Ground state of 22 particles with the Yukawa repulsion exp(−2r)/r on an oblate spheroid

22 identical classical particles lie on the spheroid ρ² + (z/0.5)² = 1 (ρ is the distance from the z axis). Each of the 231 pairs adds v = exp(−2r)/r, with r the straight-line distance. Enclose the lowest energy E₀ over all configurations.

Bounds are rounded outwards (lower ones down, upper ones up). Gaps come from the printed bounds.

The tangent in r² at r = 1.45 gives v ≥ 0.11194 − 0.035195r² (rounded outwards). All points lie in a ball of squared radius 1, so Σ_pairs r² ≤ 484, and E₀ ≥ 8.8. A regular 22-gon at ρ = 1 has the distances 0.285, 0.563, 0.831, 1.081, 1.31, 1.511, 1.683, 1.819, 1.919, 1.98, 2. Unrounded, they give v = 1.99, 0.575, 0.228, 0.106, 0.0556, 0.0322, 0.0205, 0.0145, 0.0112, 0.00964, 0.00916, so E₀ ≤ 67.1.

The best of 600 numerical descents (point group Cs), with its particles grouped by place on the meridian, and with distances and energies from the unrounded positions:
particles | ρ | z | azimuths φ (°) | nearest r | Σv within
5 | 0.54 to 0.55 | 0.419 | 33 104 177 250 322 | 0.63 to 0.64 | 2.7612
11 | 0.99 to 1 | −0.03 to 0.07 | 0 33 67 100 132 165 197 230 261 294 327 | 0.55 to 0.58 | 8.0572
5 | 0.64 to 0.65 | −0.38 | 68 139 213 287 358 | 0.56 to 0.59 | 1.7785
1 | 0.002 | −0.5 | 33 | 0.651 | 0
Pairs between rows add 8.2370 (1 with 2), 2.7623 (1 with 3), 0.5516 (1 with 4), 8.9683 (2 with 3), 1.0356 (2 with 4), 2.0339 (3 with 4). The total, verified and rounded up, gives E₀ ≤ 36.186.

Let K(x, x′) = Σ_m K_m(s, s′) cos m(φ − φ′), s being the place on the meridian. If each K_m is a positive semidefinite form in a few functions of s, then Σ_ij K, with i = j included, is a sum of squares. Subtracting it and sharing the one-body terms among the pairs gives E₀ ≥ 231 min [v − 2K(x, x′) + W(x) + W(x′)] with W = −K(x, x)/21. With functions adapted to the trial configuration above, a semidefinite program picks K at sampled positions, and the minimum is then bounded rigorously on small cells that cover all positions. Its dual, the relaxed optimum, is a pair distribution that no configuration need have. The table gives its (uncertified) particle count and mean z in zones cut midway between the rows above. Gaps are relative to 22a|v′(a)| = 26.8, with a = 0.565 the median nearest distance.
functions for m = 0, 1, … | relaxed optimum | lower bound | gap | seconds
4 3 1 1 | 2.2 at 0.5, 17.73 at ≈0, 0.03 at −0.38, 2.04 at −0.5 | 25.6 | 40% | 4.3
5 3 3 2 1 1 | 3.92 at 0.44, 14.28 at −0.01, 2.28 at −0.43, 1.52 at −0.48 | 32.62 | 13% | 4.9
8 5 5 4 3 2 1 1 1 | 4.94 at 0.42, 11.83 at 0.01, 4.76 at −0.4, 0.47 at −0.49 | 35.661 | 2.0% | 7.6
10 8 7 7 6 5 4 3 2 2 1 1 | 5.39 at 0.41, 11.08 at ≈0, 4.98 at −0.39, 0.55 at −0.49 | 36.068 | 0.44% | 11
13 11 10 10 9 8 7 6 5 5 4 3 2 2 1 1 | 5.45 at 0.41, 11.07 at ≈0, 5.02 at −0.4, 0.46 at −0.5 | 36.114 | 0.27% | 22

A harmonic costs nothing on a thin ring where its own sum vanishes. On the trial's largest row, the unrounded angles give Σ_ij cos m(φ − φ′) = 0.01, 7×10⁻⁵, 4×10⁻⁷, 0.0002, 0.01, 0.02, 0.002, 4×10⁻⁸, 0.01, 0.84, 118.79, 1.21, 3×10⁻⁶, 2×10⁻⁵ for m = 1 to 14. Of the best kernel's gap of 0.072 (with shares from unrounded values), 27% is the trial's Σ_ij K, led by m = 5 (9%), m = 6 (7%), m = 1 (5%) and m = 0 (4%). Passing from sampled positions to whole cells loses 47%, and the rest is pairs above the minimum.

The number n of particles with |z| < 0.5 cos(5π/16) ≈ 0.278 is 11 in the trial and 11.07 in the best kernel's relaxed optimum. Once n is fixed, pairs with two, one or no particles there can have separate minima. For n = 11 a new kernel gives 55 × 0.156271 + 121 × 0.15632 + 55 × 0.156616 ≥ 36.123. One more kernel is made for n = 0 to 10 together and one for n = 12 to 22 together (72 s in all), and each n takes the best bound from any kernel, the earlier ones included:
n | E, at least
0 to 8 | 36.268
9 | 36.210
10 | 36.150
11 | 36.123
12 | 36.132
13 | 36.168
14 to 22 | 36.204
Bounds above 36.186 rule out all but n = 10 to 13 for a ground state. In all, 36.123 ≤ E₀ ≤ 36.186, a gap of 0.24% against the tangent's 102%.